Band minimum with Rashba spin–orbit coupling and a Zeeman term, in a rectangular lattice with plane group pg

A spin-½ particle in the infinite plane has H = p² + p₁σy − p₂σx + 0.4 σz + V, where p₁ and p₂ are the components of −i∇ along ∇x and across it (on the side of ∇y), and

V = −0.8 C₁ + 0.8 C₂ − 0.4 C₃
C₁ = cos x
C₂ = sin x sin y
C₃ = sin 2y

The coordinates are the phases bᵢ·r of the cell's reciprocal basis, so ∇² = ∂x² + 1.5∂y², with energies in units of ħ²b₁²/2m. Reciprocal vectors G = (h, j) have integer entries, and |G|² = h² + 1.5j². Bound its least energy E₁ over all Bloch vectors. Γ is the point k = 0.

Bounds are rounded outwards (lower ones down, upper ones up), and squared distances are rounded up. Percentages come from the printed numbers.

Term by term V ≥ −(0.8×1 + 0.8×1 + 0.4×1) = −2, and subdividing the cell proves V ≥ v = −1.42. First bound E₀, the least energy of p² + V, whose eigenfunction is positive and so fully symmetric.

function | t = p² | mean square
f₁ = 1 | 0 | 1
f₂ = cos x | 1 | 1/2
f₃ = sin x sin y | 2.5 | 1/4
f₄ = cos 2x | 4 | 1/2
f₅ = sin 2x sin y | 5.5 | 1/4
f₆ = sin 2y | 6 | 1/2
f₇ = cos x sin 2y | 7 | 1/4

C₁f₁ = f₂
C₂f₁ = f₃
C₃f₁ = f₆
Vf₁ = −0.8 f₂ + 0.8 f₃ − 0.4 f₆
C₁f₂ = (1/2) f₁ + (1/2) f₄
C₂f₂ = (1/2) f₅
C₃f₂ = f₇
Vf₂ = −0.4 f₁ − 0.4 f₄ + 0.4 f₅ − 0.4 f₇

Orthogonal to f₁ and f₂, p² + V ≥ t + v ≥ 2.5 − 1.42 = 1.08. So E = −0.375 is a lower bound if the Schur complement of p² + V − E on f₁ and f₂ is nonnegative. Each other function lowers that by at most the product of its couplings over t + v − E, which leaves [[a, b], [b, c]], with
a = 0.375 − 0.16/1.455 − 0.08/4.955 ≥ 0.2488
c = 0.6875 − 0.08/2.955 − 0.04/4.455 − 0.04/5.955 ≥ 0.6447
b = −0.4
As a > 0 and ac ≥ b², E₀ ≥ −0.375. From above, f₁ + u f₂ has energy (−0.8 u + 0.5 u²)/(1 + 0.5 u²), and u = 0.64 gives E₀ ≤ −0.254. More functions give −0.3249 ≤ E₀ ≤ −0.3248.

Without V the least energy is min [p² − √(p² + 0.16)] = −0.41, so E₁ ≥ −1.830. Multiplying the minimizing spinor plane wave by that eigenfunction gives E₁ ≤ E₀ − 0.41 ≤ −0.734. Completing squares, H = (p₁ + 0.5σy)² + (p₂ − 0.5σx)² − 0.5 + 0.4σz + V. A gauge field, even a matrix one, can't bring the kinetic energy below that of the spinor's modulus, so this diamagnetic inequality gives E₁ ≥ E₀ − 0.5 − 0.4 ≥ −1.225. Or give a share s of p² to the spin terms and the rest to V, and add the two parts' least energies. These rows include the best of s = 0.1, 0.2, …, 0.9:

s | spin part ≥ | lattice part ≥ | E₁ ≥
0.4 | −0.689 | −0.447 | −1.136
0.6 | −0.513 | −0.546 | −1.059
0.8 | −0.441 | −0.710 | −1.151

V's symmetries, with the spin turned to match and time reversed for each reflection, leave 1/2 of the zone, a quadrilateral with corners X = (1/2, 0), X′ = (−1/2, 0), S = (1/2, 1/2) and S′ = (−1/2, 1/2). Keep 142 spinor waves, and use H ≥ p² − |p| − 1.82 on the rest, with |p| ≥ |G| − max |k|, in a Schur complement at energy 0.7, to get a lower matrix. Cut the domain into cells, and let μ be the lower matrix's least eigenvalue at k, which is at most the lowest band there. For any point c, μ − |k − c|² is concave in k, so its least value at the corners bounds the whole cell. With rounded entries, eight triangles give E₁ ≥ −0.946:

corners | μ there | c | squared distance to c | least difference
(0, 0), X′, (0, 1/4) | −0.850, −0.866, −0.847 | (−0.26, 0.12) | 0.090, 0.080, 0.093 | −0.946
(0, 1/4), X′, (−1/2, 1/4) | −0.847, −0.866, −0.858 | (−0.26, 0.12) | 0.093, 0.080, 0.083 | −0.946
(0, 1/4), (−1/2, 1/4), S′ | −0.847, −0.858, −0.779 | (−0.26, 0.27) | 0.069, 0.059, 0.137 | −0.917
(0, 1/4), (0, 1/2), S′ | −0.847, −0.779, −0.779 | (−0.2, 0.35) | 0.055, 0.074, 0.124 | −0.903
(0, 1/4), S, (0, 1/2) | −0.847, −0.779, −0.779 | (0.2, 0.35) | 0.055, 0.124, 0.074 | −0.903
X, (0, 0), (0, 1/4) | −0.866, −0.850, −0.847 | (0.26, 0.12) | 0.080, 0.090, 0.093 | −0.946
X, (1/2, 1/4), (0, 1/4) | −0.866, −0.858, −0.847 | (0.26, 0.12) | 0.080, 0.083, 0.093 | −0.946
(1/2, 1/4), S, (0, 1/4) | −0.858, −0.779, −0.847 | (0.26, 0.27) | 0.059, 0.137, 0.069 | −0.917

Ritz's value at X′ gives E₁ ≤ −0.865825. The slack is the distance to the best upper bound, as a share of E₀ − E₁ ≈ 0.541. Now bisect the worst cell repeatedly, each half keeping its parent's bound if that is better. Here the corner values and distances aren't rounded.

method | E₁ ≥ | slack | time
diamagnetic | −1.225 | 66% | –
sharing, s = 0.6 | −1.059 | 36% | –
two triangles | −1.172 | 57% | 27 ms
eight triangles | −0.943 | 14% | 0.2 s
30 triangles | −0.880 | 2.6% | 0.8 s
120 triangles | −0.86645 | 0.12% | 3.1 s
500 triangles | −0.865827 | 0.00037% | 14 s

So −0.865827 ≤ E₁ ≤ −0.865825. At Γ the band is at least −0.850, so the minimum isn't there. The spin terms gain between 1.31 and 1.32 times what they do without V. At other couplings:

spin–orbit terms times | E₀ − E₁ | without V | a near-best k
0.5 | [0.426, 0.427] | 0.400 | (0, 0)
1 | [0.540, 0.542] | 0.410 | (−0.50, 0)
1.5 | [0.842, 0.843] | 0.634 | (−0.50, 0.42)